Diffusion coefficient of a generalized exclusion process with up to 3 particles a site

Each site of an infinite chain holds 0 to 3 particles. Strings of adjacent sites change at these rates:
10 ⇌ 01: 1 both ways
11 ⇌ 02: 3 both ways
12 ⇌ 03: 8 forward, 4 back
20 ⇌ 11: 3 both ways
21 ⇌ 12: 1 both ways
22 ⇌ 13: 8 forward, 4 back
30 ⇌ 21: 4 forward, 8 back
31 ⇌ 22: 4 forward, 8 back
32 ⇌ 23: 2 both ways
In equilibrium the sites are independent, and 0, 1, 2, 3 have probabilities 1/2, 1/4, 1/8, 1/8. Particles are conserved, so there is no gap: if nothing else is conserved, hydrodynamics predicts that a wave of small wave number k relaxes at the rate Dk². Bound the Green–Kubo coefficient D.

Bounds are rounded outwards (lower ones down, upper ones up). Percentages come from the printed bounds, and the one after “at least” is rounded down.

The density is 7/8, and the particle number's variance per site is χ = 71/64. By the Varadhan–Spohn formula, Dχ is the infimum of ΣPc(d + δG)². The sum is over the forward moves, of probability P, rate c and particle displacement d, and δG is the change in any weighted count G of local patterns. G = 0 gives Dχ ≤ (1/8) + (1/16)(3) + (1/32)(8) + (1/16)(3) + (1/32) + (1/64)(8) + (1/16)(4) + (1/32)(4) + (1/64)(2) = 21/16, so D ≤ 84/71.

Upper bounds. Let N count a pattern, with * for any site. Scaling one count optimally removes b²/A, where b = ΣPc·d·δG and A = ΣPc·δG². For G = N(12) − N(21), the flux Pc splits by (d, δG) as (1, −1): 267/512, (1, 0): 1305/2048, (1, 1): 141/1024, (1, 2): 33/2048. The distinct gains from a pattern of up to 2 sites that contains no 0, alone or less its mirror image:
G | b | A | D ≤
N(12) | −45/256 | 285/512 | 1.134
N(13) | 13/256 | 85/256 | 1.177
N(23) | −7/256 | 161/1024 | 1.179
N(12) − N(21) | −45/128 | 741/1024 | 1.030
N(13) − N(31) | 13/128 | 485/1024 | 1.164
N(23) − N(32) | −7/128 | 349/1024 | 1.176
Together, N(12) − N(21) and N(23) − N(32) have A = [[741,191], [191,349]]/1024 and b = (−45/128, −7/128). The weights −A⁻¹b = (0.517, −0.123) remove b·A⁻¹b, and give D ≤ 1.026.

Lower bounds. Take other reversible rates a, of either sign, on the same moves, such that forward minus backward rates in a window equal h(window less its last site) − h(window less its first). Then ΣPa·δG = 0 for every G, and Cauchy–Schwarz gives Dχ ≥ (ΣPad)²/Σ(Pa²/c).
With each rule padded to 2 sites, take a = 2 for 10→01, 2 for 11→02, 6 for 12→03, 2 for 20→11, 6 for 21→12, 2 for 22→13, 3 for 30→21, 1 for 31→22, 1 for 32→23. Then h = 2[1] + 2[2] + 3[3], where brackets test a pattern. So Dχ ≥ (73/64)²/(805/384), and D ≥ 0.5594.

Optimizing over all patterns, or all such rates, within a window:
sites | independent choices of a | D ≥ | D ≤ | seconds
2 | 3 | 0.5596 | 1.025 | <0.01
3 | 3 | 0.5596 | 1.009 | 0.05
4 | 24 | 0.9622 | 1.006 | 1
5 | 78 | 0.9732 | – | 1

So 0.9732 ≤ D ≤ 1.006, a width of 3.3% of the upper bound. The uncorrelated estimate G = 0 is too high by at least 17%. With the same rates at other densities (a on 4 sites, G on 3):
density | bound from G = 0 | D ≥ | D ≤
183/3088 | 1.083 | 1.056 | 1.057
27/130 | 1.142 | 1.021 | 1.026
105/46 | 1.411 | 1.197 | 1.249
2367/832 | 1.778 | 1.681 | 1.688